Three strictly correlated electrons in a dot of 14 squares

In the continuous plane, the density ρ is constant on unit squares, listed with their lowest corners: A (1,0) 0.1, B (2,0) 0.2, C (3,0) 0.3, D (4,0) 0.45, E (0,1) 0.05, F (1,1) 0.1, G (2,1) 0.15, H (3,1) 0.2, J (4,1) 0.35, K (1,2) 0.05, L (2,2) 0.1, M (4,2) 0.25, P (5,2) 0.4, Q (5,3) 0.3. Pairs at distance d repel with w = 1/d. V is the least mean repulsion of any plan, a joint distribution of the 3 positions with density ρ.

Bounds on V are rounded outwards (lower ones down, upper ones up). Gaps come from the printed numbers.

With ∫rρ = (11.85, 4.85) and ∫r²ρ = 63.300, the mean d² of a pair is at most (63.300 − 163.945/3) ≈ 8.652, which would need a fixed centre of mass. As w is falling and convex in d², V ≥ 1.019.

A plan on cell centres becomes a continuous one, with the same distances, when all particles slide together across their cells. This one gives V ≤ 1.258:
probability | cells | d² | repulsion, rounded
0.05 | ADM | 9, 13, 4 | 0.333 + 0.277 + 0.500 = 1.110
0.05 | AHP | 5, 20, 5 | 0.447 + 0.224 + 0.447 = 1.118
0.2 | BJQ | 5, 18, 5 | 0.447 + 0.236 + 0.447 = 1.130
0.05 | CEM | 10, 5, 17 | 0.316 + 0.447 + 0.243 = 1.006
0.05 | CJK | 2, 8, 10 | 0.707 + 0.354 + 0.316 = 1.377
0.1 | CJQ | 2, 13, 5 | 0.707 + 0.277 + 0.447 = 1.431
0.1 | CLP | 5, 8, 9 | 0.447 + 0.354 + 0.333 = 1.134
0.1 | DFM | 10, 4, 10 | 0.316 + 0.500 + 0.316 = 1.132
0.05 | DGM | 5, 4, 5 | 0.447 + 0.500 + 0.447 = 1.394
0.1 | DGP | 5, 5, 10 | 0.447 + 0.447 + 0.316 = 1.210
0.15 | DHP | 2, 5, 5 | 0.707 + 0.447 + 0.447 = 1.601

For a lower bound, take any plan and round each coordinate up or down at random, independently and without bias, to a mesh of spacing h. That adds a variance of h²/6 on average, so if w″ ≤ κ the repulsion rises by at most κh²/6 for each pair and axis, or κh² in all. Lowering 1/d to (3c² − d²)/(2c³) for d < c makes κ = 2/c³. Whatever the plan, each cell's weight goes equally to its corners, giving node occupations m. So for any potential u on the nodes, the rounded plan costs at least the mesh bound, Σmu + min(repulsion − Σu), minimized over all their configurations. For h = 1 and c = 2.6, with an optimal u rounded:
y = 0, x = 1, 2, 3, 4, 5: m = 0.025, 0.075, 0.125, 0.1875, 0.1125; u = 0.066, 0.196, 0.353, 0.4, 0.341
y = 1, x = 0, 1, 2, 3, 4, 5: m = 0.0125, 0.0625, 0.1375, 0.2125, 0.325, 0.2; u = 0, 0.124, 0.283, 0.477, 0.547, 0.488
y = 2, x = 0, 1, 2, 3, 4, 5, 6: m = 0.0125, 0.05, 0.1, 0.1125, 0.2, 0.25, 0.1; u = 0.004, 0.131, 0.283, 0.474, 0.575, 0.509, 0.347
y = 3, x = 1, 2, 3, 4, 5, 6: m = 0.0125, 0.0375, 0.025, 0.0625, 0.2375, 0.175; u = 0.084, 0.22, 0.327, 0.428, 0.404, 0.255
y = 4, x = 5, 6: m = 0.075, 0.075; u = 0.209, 0.137
Rounded down, Σmu is 1.1731 and the minimum is −0.1012, with particles at (2, 1), (5, 1) and (5, 3).

Finer meshes, with upper bounds from sliding plans across cells of side h (the best of which stands for V in gap/V), give
h | nodes | c | mesh bound | κh², rounded up | V ≥ | V ≤ | gap/V | time
1 | 26 | 2.6 | 1.071 | 0.114 | 0.957 | 1.258 | 25% | 0.03 s
1/2 | 79 | 2.2 | 1.142 | 0.047 | 1.095 | 1.196 | 8.5% | 0.1 s
1/3 | 160 | 2.1 | 1.157 | 0.024 | 1.133 | 1.187 | 4.6% | 0.6 s
1/4 | 269 | 2 | 1.167 | 0.016 | 1.151 | 1.184 | 2.8% | 3 s

Averages over the finest plan (uncertified):
one electron in | the others' centre | nearest neighbour
A, around (1.5, 0.5) | (4.7, 1.7) | 2.8
B, around (2.5, 0.5) | (4.8, 2.1) | 2.2
C, around (3.5, 0.5) | (4.1, 2.4) | 2.0
D, around (4.5, 0.5) | (3.7, 2.0) | 2.0
E, around (0.5, 1.5) | (4.4, 1.6) | 3.2
F, around (1.5, 1.5) | (4.5, 1.5) | 2.8
G, around (2.5, 1.5) | (4.8, 1.8) | 2.2
H, around (3.5, 1.5) | (4.5, 1.5) | 2.0
J, around (4.5, 1.5) | (4.0, 1.9) | 2.0
K, around (1.5, 2.5) | (4.3, 1.3) | 3.0
L, around (2.5, 2.5) | (4.5, 1.3) | 2.4
M, around (4.5, 2.5) | (3.2, 0.9) | 2.0
P, around (5.5, 2.5) | (3.1, 1.1) | 2.3
Q, around (5.5, 3.5) | (3.8, 1.0) | 2.4